Is there a gap in a four-state chain with the moves 01 ↔ 30, 11 ↔ 33, 20 ↔ 22 and 21 ↔ 32?

Each site of an infinite chain has the states |0⟩, |1⟩, |2⟩, |3⟩, and H = Σhᵢ, where hᵢ acts on 2 consecutive sites as 3P₁ + P₂ + 2P₃ + P₄ + (1/2)P₅, with orthogonal projectors on
P₁: |01⟩ − 2|30⟩
P₂: 2|11⟩ + |33⟩
P₃: |20⟩ − 3|22⟩
P₄: 3|21⟩ − 2|32⟩
P₅: |03⟩
Bound Δ, the infimum of the positive spectrum over all finite defects and domain walls between zero-energy states.

All bounds are rounded outwards (lower ones down, upper ones up).

The moves conserve the count N(1) + N(3). Up to period 3, the repeating patterns on which no term acts are 0, 13 and 123.

On 3 sites, h₁+h₂ splits the strings on which it acts into connected classes. Those with the lowest nonzero levels are:
001 030 (and 1 more with this spectrum): [[6,−12], [−12,29]]/10, characteristic polynomial 10x² − 35x + 3, eigenvalues (35 − √1105)/20, (35 + √1105)/20
021 032: [[18,−12], [−12,21]]/26, characteristic polynomial 26x² − 39x + 9, eigenvalues (39 − 3√65)/52, (39 + 3√65)/52
111 133 331: [[8,2,2], [2,1,0], [2,0,1]]/5, eigenvalues 0, 1/5, 9/5
112 211 233 321 332: [[52,0,0,0,26], [0,97,26,−30,0], [0,26,13,0,0], [0,−30,0,65,−30], [26,0,0,−30,33]]/65, characteristic polynomial x(4225x⁴ − 16900x³ + 21850x² − 9900x + 869), eigenvalues 0, 0.114, 0.792, 1.21, 1.89
200 202 220 222: [[1,0,−3,0], [0,1,0,−3], [−3,0,10,−3], [0,−3,−3,18]]/5, characteristic polynomial x(x − 2)(5x² − 20x + 2), eigenvalues 0, (10 − 3√10)/5, 2, (10 + 3√10)/5
201 221 230 232: [[52,−39,−78,0], [−39,162,0,−30], [−78,0,156,0], [0,−30,0,20]]/65, characteristic polynomial x(325x³ − 1950x² + 3131x − 696), eigenvalues 0, 0.264, 2.54, 3.19

Lower bounds. Let εₘ be the least nonzero level of m consecutive terms with open ends. Terms more than 1 apart commute, so their products are ≥ 0, and ‖h‖ ≤ 3. Squaring the block and adding its translates, as Knabe did, then gives Δ ≥ (mεₘ − 3)/(m − 1), which no length below makes positive. A semidefinite program also looks for a γ for which H² − γH splits into positive m-term pieces and positive distant products, so Δ ≥ γ.
m | largest matrix | εₘ ≥ | in the class of | unknowns in the program | γ | seconds
2 | 5 | 0.0879 | 001 | 5 | fails (≈ −1.8) | 0.04
3 | 16 | 0.0125 | 2000 | 71 | fails (≈ −0.22) | 0.2
4 | 44 | 0.00560 | 20000 | – | not run | 0.2
5 | 112 | 0.00201 | 200000 | – | not run | 0.5

Upper bounds. H maps a finite defect in such patterns only to other shapes and positions of it, and any positive level among these is at least Δ (z is the Bloch phase per step, tried at ±1). A search of hundreds of defects for low levels gave these examples:
- …000 1313… and …000 30 3131… form a closed class, which stays in place. On it 5H = [[3,−6], [−6,17]]. Here the lowest level is (10 − √85)/5 ≤ 0.1561.
- …000 1 000… and …000 3 000… form a closed class, which stays in place. On it 10H = [[6,−12], [−12,29]]. Here the lowest level is (35 − √1105)/20 ≤ 0.08793.
- …1313 3 3131… and …3131 1 1313… form a closed class, which travels in steps of 2. On it 5H = [[2,2+2z⁻¹], [2+2z,8]]. Its rank is 1 at z = 1, with null vector (2, −1), but 2 at z = −1. So a band rises continuously from zero, as about 0.32 times the squared change in wave number.

Hence Δ = 0, and no block of any length could give a positive bound.